When does a star of 5 + 10 + 10 relativistic bosons with masses 2, 3 and 10 collapse?

In the 3D continuum, H = Σ √(pᵢ² + mᵢ²) − GΣ mᵢmⱼ/rᵢⱼ, with ħ = c = 1. The bosons are 5 of mass 2 (A), 10 of mass 3 (B) and 10 of mass 10 (C). Bound G*, the coupling beyond which H has no lower bound.

Final and intermediate bounds are rounded outwards (lower ones down, upper ones up), with each t rounded up. Gaps come from the printed bounds.

1. Sharing out the pairs. By Kato's inequality, √(p² + m²) ≥ |p| ≥ 2/(πr) about any point. Split each pair's attraction between its two ends, and call a particle's total its load. Then H ≥ 0 if G times every load is at most 2/π. In units of G, the strengths total 40 for AA, 405 for BB, 4500 for CC, 300 for AB, 1000 for AC and 3000 for BC.
Split evenly, each A carries (40 + 0.5·300 + 0.5·1000)/5 = 138, B carries (405 + 0.5·300 + 0.5·3000)/10 = 205.5 and C carries (4500 + 0.5·1000 + 0.5·3000)/10 = 650. So G* ≥ 2/(π·650) ≥ 0.000979.
If A takes none of AB, A takes all of AC and B takes all of BC, each A carries (40 + 1000)/5 = 208, B carries (405 + 300 + 3000)/10 = 370.5 and C carries (4500)/10 = 450. So G* ≥ 2/(π·450) ≥ 0.001414.

2. A collapsing state. √(p² + m²) ≤ |p| + m, and e^(−ar) has ⟨|p|⟩ = 8a/(3π). Clouds from e^(−ar) and e^(−br) have ⟨1/r₁₂⟩ = ab(a² + 3ab + b²)/(a + b)³, which is 5a/8 at a = b. Put A in a state so wide that only its rest mass counts, B in e^(−λr) and C in e^(−5λr). The kinetic energy is at most the rest mass plus 480λ/(3π). The attraction is Gλ times 405·5·1/8 + 4500·5·5/8 + 3000·5·(1² + 3·5 + 5²)/6³ ≥ 17162. If that wins, ⟨H⟩ → −∞ as λ grows, so G* ≤ 480/(3π·17162) ≤ 0.002968.

Result: 0.001414 ≤ G* ≤ 0.002968. Relative to the upper bound, 0.002968, the gaps are 67.0% (even split) and 52.4% (tuned split).

Below collapse, use √(p² + m²) ≥ t|p| + m√(1 − t²) with t ≥ πG·load/2, so that t|p| cancels each load. From above, ⟨√(p² + m²)⟩ ≤ √(⟨p²⟩ + m²). At G = 0.001, t = 0.327, 0.582, 0.707 puts the lowest energy above 10·√(1 − 0.327²) + 30·√(1 − 0.582²) + 100·√(1 − 0.707²) ≥ 104.56. Step 2's state at λ = 0.63 puts it below 5·2 + 10·√(0.63² + 3²) + 10·√(3.15² + 10²) − 0.001·0.63·17162 ≤ 134.69, against the rest mass 140.

Second case. The bosons are 5 of mass 3 (A), 10 of mass 4 (B) and 10 of mass 6 (C).

1. Sharing out the pairs. In units of G, the strengths total 90 for AA, 720 for BB, 1620 for CC, 600 for AB, 900 for AC and 2400 for BC.
Split evenly, each A carries (90 + 0.5·600 + 0.5·900)/5 = 168, B carries (720 + 0.5·600 + 0.5·2400)/10 = 222 and C carries (1620 + 0.5·900 + 0.5·2400)/10 = 327. So G* ≥ 2/(π·327) ≥ 0.001946.
If A takes 0.46 of AB, A takes all of AC and B takes 0.62 of BC, each A carries (90 + 0.46·600 + 900)/5 = 253.2, B carries (720 + 0.54·600 + 0.62·2400)/10 = 253.2 and C carries (1620 + 0.38·2400)/10 = 253.2. So G* ≥ 2/(π·253.2) ≥ 0.002514.

2. A collapsing state. Put A in e^(−2λr), B in e^(−3λr) and C in e^(−4λr). The kinetic energy is at most the rest mass plus 640λ/(3π). The attraction is Gλ times 90·5·2/8 + 720·5·3/8 + 1620·5·4/8 + 600·2·3·(2² + 3·2·3 + 3²)/5³ + 900·2·4·(2² + 3·2·4 + 4²)/6³ + 2400·3·4·(3² + 3·3·4 + 4²)/7³ ≥ 12993. If that wins, ⟨H⟩ → −∞ as λ grows, so G* ≤ 640/(3π·12993) ≤ 0.005227.

Result: 0.002514 ≤ G* ≤ 0.005227. Relative to the upper bound, 0.005227, the gaps are 62.8% (even split) and 51.9% (tuned split).

At G = 0.001, t = 0.398, 0.398, 0.398 puts the lowest energy above 15·√(1 − 0.398²) + 40·√(1 − 0.398²) + 60·√(1 − 0.398²) ≥ 105.49. Step 2's state at λ = 0.24 puts it below 5·√(0.48² + 3²) + 10·√(0.72² + 4²) + 10·√(0.96² + 6²) − 0.001·0.24·12993 ≤ 113.48, against the rest mass 115.

Third case. The bosons are 5 of mass 3 (A), 10 of mass 6 (B) and 10 of mass 10 (C).

1. Sharing out the pairs. In units of G, the strengths total 90 for AA, 1620 for BB, 4500 for CC, 900 for AB, 1500 for AC and 6000 for BC.
Split evenly, each A carries (90 + 0.5·900 + 0.5·1500)/5 = 258, B carries (1620 + 0.5·900 + 0.5·6000)/10 = 507 and C carries (4500 + 0.5·1500 + 0.5·6000)/10 = 825. So G* ≥ 2/(π·825) ≥ 0.000771.
If A takes all of AB, A takes all of AC and B takes 0.74 of BC, each A carries (90 + 900 + 1500)/5 = 498, B carries (1620 + 0.74·6000)/10 = 606 and C carries (4500 + 0.26·6000)/10 = 606. So G* ≥ 2/(π·606) ≥ 0.001050.

2. A collapsing state. Put A in e^(−λr), B in e^(−2λr) and C in e^(−3λr). The kinetic energy is at most the rest mass plus 440λ/(3π). The attraction is Gλ times 90·5·1/8 + 1620·5·2/8 + 4500·5·3/8 + 900·2·(1² + 3·2 + 2²)/3³ + 1500·3·(1² + 3·3 + 3²)/4³ + 6000·2·3·(2² + 3·2·3 + 3²)/5³ ≥ 21516. If that wins, ⟨H⟩ → −∞ as λ grows, so G* ≤ 440/(3π·21516) ≤ 0.002170.

Result: 0.001050 ≤ G* ≤ 0.002170. Relative to the upper bound, 0.002170, the gaps are 64.5% (even split) and 51.6% (tuned split).

At G = 0.0007, t = 0.548, 0.667, 0.667 puts the lowest energy above 15·√(1 − 0.548²) + 60·√(1 − 0.667²) + 100·√(1 − 0.667²) ≥ 131.75. Step 2's state at λ = 0.9 puts it below 5·√(0.9² + 3²) + 10·√(1.8² + 6²) + 10·√(2.7² + 10²) − 0.0007·0.9·21516 ≤ 168.33, against the rest mass 175.